Bottom of the lowest band, from local energies, in a tetragonal lattice with space group P4₂/mnm

A particle in the infinite continuum has H = −∇² + V, where

V = 0.8 C₁ − 2 C₂
C₁ = cos x cos z + cos y cos z
C₂ = sin x sin y cos z

The coordinates are the phases bᵢ·r of the cell's reciprocal basis, so ∇² = ∂x² + ∂y² + 1.5∂z², with energies in units of ħ²b₁²/2m. Reciprocal vectors G = (h, j, l) have integer entries, and |G|² = h² + j² + 1.5l². Bound the least energy E₀, which is measured from V's mean.

Bounds and percentage ranges are rounded outwards (lower limits down, upper ones up). Percentages come from the printed numbers.

Term by term V ≥ −(0.8×2 + 2×1) = −3.6, and subdividing the cell proves V ≥ v = −2.33. To improve on E₀ ≥ −2.33, write H = (∇ + ∇S)†·(∇ + ∇S) + ε, with S real and periodic. Here ε = V + ∇²S − |∇S|² is the local energy of exp(−S). The first term is nonnegative and annihilates exp(−S), so min ε ≤ E₀ ≤ max ε (Barta).

Build S from C₁ and C₂. Each symmetrized wave C below has −∇²C = tC, so its coefficient in ∇Cᵢ·∇Cⱼ is that in CᵢCⱼ times (tᵢ + tⱼ − t)/2.

wave | t | size at most
C₁ | 2.5 | 2
C₂ | 3.5 | 1
C₃ = cos x cos y | 2 | 1
C₄ = cos 2x + cos 2y | 4 | 2
C₅ = sin 2x sin y + sin x sin 2y | 5 | 2
C₆ = cos 2z | 6 | 1
C₇ = cos 2x cos 2y | 8 | 1
C₈ = cos x cos y cos 2z | 8 | 1
C₉ = cos 2x cos 2z + cos 2y cos 2z | 10 | 2
C₁₀ = sin 2x sin y cos 2z + sin x sin 2y cos 2z | 11 | 2
C₁₁ = cos 2x cos 2y cos 2z | 14 | 1

C₁² = 1/2 + C₃ + (1/4) C₄ + (1/2) C₆ + C₈ + (1/4) C₉, so |∇C₁|² = 5/4 + (3/2) C₃ + (1/8) C₄ − (1/4) C₆ − (3/2) C₈ − (5/8) C₉
C₁C₂ = (1/4) C₅ + (1/4) C₁₀, so ∇C₁·∇C₂ = (1/8) C₅ − (5/8) C₁₀
C₂² = 1/8 − (1/8) C₄ + (1/8) C₆ + (1/8) C₇ − (1/8) C₉ + (1/8) C₁₁, so |∇C₂|² = 7/16 − (3/16) C₄ + (1/16) C₆ − (1/16) C₇ + (3/16) C₉ − (7/16) C₁₁

For S = s₁C₁ + s₂C₂, ε has mean −1.25 s₁² − 0.4375 s₂², and its terms include C₁ times 0.8 − 2.5 s₁ and C₂ times −2 − 3.5 s₂.

The coefficients 0.32 and −4/7 would make ∇²S cancel V. Tuned for a term-by-term estimate, S = 0.32 C₁ − 0.57 C₂ gives
ε = −0.27014375 − 0.005 C₂ − 0.1536 C₃ + 0.04811875 C₄ + 0.0456 C₅ + 0.00529375 C₆ + 0.02030625 C₇ + 0.1536 C₈ + 0.00308125 C₉ − 0.228 C₁₀ + 0.14214375 C₁₁.
The waves add up to at most 1.1296 in size, so E₀ ≥ −1.400.

Tuned for the true minimum, S = 0.22 C₁ − 0.5 C₂ gives
ε = −0.169875 + 0.25 C₁ − 0.25 C₂ − 0.0726 C₃ + 0.040825 C₄ + 0.0275 C₅ − 0.003525 C₆ + 0.015625 C₇ + 0.0726 C₈ − 0.016625 C₉ − 0.1375 C₁₀ + 0.109375 C₁₁.
At (0, π/2, π), ε ≈ −0.548, and subdivision proves −0.622 ≤ ε ≤ 0.51 everywhere.

Since min ε is concave in S, it can be maximized numerically, and then proved by subdivision. The listed waves join S in order of their terms' sizes in the last ε above. The shortfall is measured from the upper end of −0.27164 ≤ E₀ ≤ −0.27163, which Ritz's method and a Schur complement give in 718 fully symmetric functions (the ground state is positive, so it has that symmetry).

waves in S | rounded coefficients of C₁, C₂ | E₀ ≥ | relative shortfall | time
C₁ and C₂ | 0.21, −0.50 | −0.621 | 129% | 0.1 s
+ C₁₀, C₁₁ | 0.27, −0.57 | −0.439 | 62% | 0.4 s
+ C₃, C₄, C₈ | 0.30, −0.55 | −0.376 | 38% | 1.1 s
+ C₅, C₆, C₇, C₉ | 0.30, −0.55 | −0.330 | 21% | 0.5 s
+ 11 more from the previous row's ε | 0.31, −0.56 | −0.289 | 6.4% | 0.8 s
+ 22 more from the previous row's ε | 0.32, −0.57 | −0.2746 | 1.1% | 1.7 s

The dual of the first row minimizes the energy over densities subject only to the uncertainty relation ⟨−∇²⟩ ≥ (25/16) ⟨C₁⟩²/⟨5/4 + (3/2) C₃ + (1/8) C₄ − (1/4) C₆ − (3/2) C₈ − (5/8) C₉⟩ and those for other mixtures of C₁ and C₂. These means are uncertified:

mean of | relaxed density | ground state
C₁ | −0.54 | −0.32
C₂ | 0.29 | 0.14
−∇² | 0.40 | 0.27

Second-order perturbation theory gives −0.8²×(1/2)/2.5 − 2²×(1/8)/3.5 ≈ −0.27086, which is provably too high, by 0.28% to 0.29% of |E₀|.